The ground-state spin of spins 1 on a truncated tetrahedron

All 12 sites have spin s = 1. H = Σ J Sᵢ·Sⱼ over 18 bonds:
J = 3 on 1–11, 1–12, 2–3, 2–4, 3–4, 5–6, 5–7, 6–7, 8–9, 8–10, 9–10, 11–12
J = 1 on 1–2, 3–9, 4–5, 6–12, 7–8, 10–11
Without diagonalizing, which total spin from 0 to 12 has the least energy E(S)? M is the total Sᶻ.

Bounds are rounded outwards (lower ones down, upper ones up). Differences and the percentage come from the printed bounds.

Lieb–Mattis fails on the loop 1–11–12–1, with its 3 antiferromagnetic bonds. A best collinear state turns 2, 3, 5, 6, 8, 11 down and frustrates 1–12, 2–3, 5–6, 9–10, for an energy −42 + 2×12 = −18 and |M| = 0. A matrix-product state certifies E(0) ≤ −37.55. Any sector with a lower bound above that is out.

Split H − 4M into solvable pieces, whose minima add up to a lower bound. S(A) sums the spins on the sites A, and a ⊗ b → c gives the sizes of two spins and of their sum. M′ is a piece's own M:
  S₁·S₂ − M′ is least at 1 ⊗ 1 → 0: −2 − 1×0 = −2; likewise S₃·S₉, S₄·S₅, S₆·S₁₂, S₇·S₈ and S₁₀·S₁₁
  1.5 S(1,11,12)² − 3M′ is least at spin 0: 1.5×0 − 3×0 = 0; likewise S(2,3,4)², S(5,6,7)² and S(8,9,10)²
The pieces' fields total 3 + 1 = 4 on every site. Subtract the squares' s(s+1) terms, 36. The sum is −6×2 − 36 = −48, so at M = S, E(S) ≥ −48 + 4S. That reaches −37.55 at S ≈ 2.61, and excludes S ≥ 3.

A moment bound minimizes ⟨H⟩ requiring only ⟨O†O⟩ ≥ 0 for spin polynomials O of a given degree (at degree 3, scalars and vectors on connected sites), and that S² acts as S(S+1) in the moments used. Optimality adds two facts about a sector's lowest state: ⟨[H, Sᵢ·Sⱼ×Sₖ]⟩ = 0, and ⟨[O, [H, O]]⟩ ≥ 0 for O = Σ c Sᵢ·Sⱼ. Certified bounds on E(S) (costs are for S = 0), with a dash where one wasn't run:
S | multiplets | degree 1 (5 moments, <0.1 s) ≥ | degree 2 (117, 0.1 s) ≥ | + optimality (117, 0.2 s) ≥ | + degree 3 (405, 0.6 s) ≥ | trial ≤
0 | 4213 | −48.001 | −38.656 | −38.435 | −37.699 | −37.550
1 | 11,298 | −47.084 | −37.757 | −37.477 | −36.770 | −35.643
2 | 15,026 | −45.251 | −35.695 | – | – | –
The spins not listed are already excluded.

Degree 1 removes none; degree 2 removes S = 2; optimality removes S = 1. E(0) is enclosed to 0.149 (0.40% of 37.55). So the ground state has S = 0, as the collinear state suggests. The lowest level of another spin lies between −36.77 + 37.55 = 0.78 and −35.643 + 37.699 = 2.056 higher.

Uncertified, symmetrized ⟨Sᵢ·Sⱼ⟩ at S = 0 in the last relaxation (trial state in brackets), for one bond of each symmetry class: −0.64 (−0.55) on 1–2, −0.94 (−0.95) on 1–11.